An off-centre donor in a parabolic well

The confinement has ω_z = 1. In effective atomic units and without spin, H = ½p² + ½(z − 4)² − 1/r. Enclose E, the lowest level with L_z = m = 1, in the 3D continuum.

Bounds, including intermediate ones, are rounded outwards (lower ones down, upper ones up), and each ε up to which W ≥ 0 is proved is rounded down. Gaps and percentages come from the printed numbers.

Expanded, H = H₀ − 1/r with H₀ = ½p² + ½z² − 4z + 8. Its spectrum in the sector starts at E₀ = 0.5·1 = 0.5.

Dropping the harmonic terms leaves the Coulomb level n = 2, so E ≥ −1/8. Giving 0.285p² to the attraction puts its level n = 2 at −0.125/0.57. Then H₀ − 0.285p² starts at 0.5·√0.43 ≥ 0.32787. Together, E ≥ 0.10857. From above, the trial function r e^(−λr) with nℓ = 2p has ⟨H⟩ = 0.5λ² − 0.5λ + 8 + 0.75/λ², and λ = 1.3 gives E ≤ 8.63879.

To prove E ≥ ε, show that H − ε has no negative eigenvalue. For a share t of the kinetic energy, write H − ε = [t(p² + λ²)/2 − 1/r] + W. The bracket is diagonal in the Sturmians, which are Coulomb functions with the common exponent λ and ⟨1/r⟩ = 1. Its entries are tλn − 1, with n = radial nodes + ℓ + 1, so only the first few are negative. If W ≥ 0, then W ≥ WP(PWP)⁻¹PW for any projector P (Aronszajn), and with P on a few Sturmians that leaves a finite matrix. For one function φ, with w = ⟨s, Wφ⟩ on each Sturmian s, the determinant changes sign, so that one negative eigenvalue is lifted, if ⟨φ, Wφ⟩ + Σw²/(tλn − 1) < 0. Sturmians left out of a table have w = 0.

Take t = 0.45, λ = 0.9 and ε = 0.18. Then H₀ − 0.225p² starts at 0.5·√0.55 ≥ 0.37080. That is at least ε + tλ²/2 = 0.36225, so W ≥ 0. For the single Sturmian φ with nℓ = 2p,
  Wφ = [0.99/r + 7.415 + ½z² − 4z]φ.
The table has each operator's element between s and φ at λ = 1. By scaling, w is their sum with the weights 7.415/0.9 ≈ 8.2389, 0.5/0.9³ ≈ 0.68587 and −4/0.9² ≈ −4.9383, plus 0.99 for s = φ.
s (nℓ) | overlap | z² | z | w | tλn − 1 | w²/(tλn − 1)
2p | 2 | 3 | 0 | 19.53 | −0.19 | −2007
3p | −1 | −9/2 | 0 | −11.33 | 0.215 | 597.1
3d | 0 | 0 | 3 | −14.81 | 0.215 | 1020
4p | 0 | 9√10/10 | 0 | 1.952 | 0.62 | 6.146
4d | 0 | 0 | −√6/2 | 6.048 | 0.62 | 59.00
4f | 0 | 8√15/5 | 0 | 4.250 | 0.62 | 29.13
5p | 0 | −3√5/10 | 0 | −0.4601 | 1.025 | 0.2065
5f | 0 | −2√30/5 | 0 | −1.503 | 1.025 | 2.204
The last column and ⟨φ, Wφ⟩ = 19.53 add up to −270 < 0. That lifts the bracket's only negative entry, so E ≥ 0.18.

Now P takes all Sturmians with n ≤ N. The upper bound is Rayleigh–Ritz's in the same shells, with its own λ, and both are checked in interval arithmetic.
N | functions | λ | t | lower | upper | gap/binding | seconds, given λ
2 | 1 | 0.95 | 0.42 | 0.19 | 8.7 | 87 | 0.03
3 | 3 | 1 | 0.32 | 0.25 | 3.3 | 31 | 0.03
4 | 6 | 1.1 | 0.23 | 0.29 | 1.5 | 12 | 0.03
6 | 15 | 1.1 | 0.2 | 0.326 | 0.75 | 4.3 | 0.03
8 | 28 | 1.1 | 0.18 | 0.337 | 0.57 | 2.4 | 0.04
11 | 55 | 1.1 | 0.17 | 0.352 | 0.470 | 1.2 | 0.05
15 | 105 | 2 | 0.058 | 0.365 | 0.425 | 0.61 | 0.06
21 | 210 | 2 | 0.051 | 0.382 | 0.4075 | 0.26 | 0.2
29 | 406 | 2.5 | 0.031 | 0.3953 | 0.4030 | 0.079 | 0.6
37 | 666 | 2.5 | 0.029 | 0.4003 | 0.4022 | 0.019 | 2
The binding energy obeys 0.0978 ≤ E₀ − E ≤ 0.0997, and relative gaps use its lower end. The earlier lower bounds fall short of the best upper one by 539% (free atom), 300% (shared kinetic energy) and 227% (one-function projection).

Keeping only the lowest angular momenta, at N = 21 and the same λ, with t searched afresh:
max ℓ | its weight in ψ at N = 37 (uncertified) | lower | upper
1 | 0.2149 | 0.11 | 8.6
2 | 0.3130 | 0.20 | 2.9
3 | 0.1156 | 0.25 | 1.08
4 | 0.0871 | 0.29 | 0.67
5 | 0.0888 | 0.319 | 0.58

At N = 21 and λ = 2, a small t leaves more Sturmians with tλn < 1, and a large t makes W ≥ 0 fail sooner:
t | 1/(tλ) | W ≥ 0 is proved up to ε = | lower
0.005 | 100 | 0.48874 | none found
0.01 | 50.0 | 0.47749 | none found
0.03 | 16.7 | 0.43244 | 0.18
0.051 | 9.80 | 0.38508 | 0.382
0.1 | 5.00 | 0.27434 | 0.274

The best Ritz function's moments (uncertified), with the first trial's in brackets, are ⟨1/r⟩ ≈ 0.143 (0.650), ⟨x² + y²⟩ ≈ 47.1 (3.55), ⟨z²⟩ ≈ 16.4 (0.888) and ⟨z⟩ ≈ 3.99 (0).

Other levels, bounded the same way:
sector | level | lower | upper | level − E ≥ | ≤
m = 0 | 1 | 0.33733 | 0.33778 | −0.06487 | −0.06252

Varying the offset, which leaves E₀ the same:
offset | binding at least | at most
0.4 | 0.190460 | 0.190535
2.4 | 0.1273 | 0.1290
4 | 0.0978 | 0.0997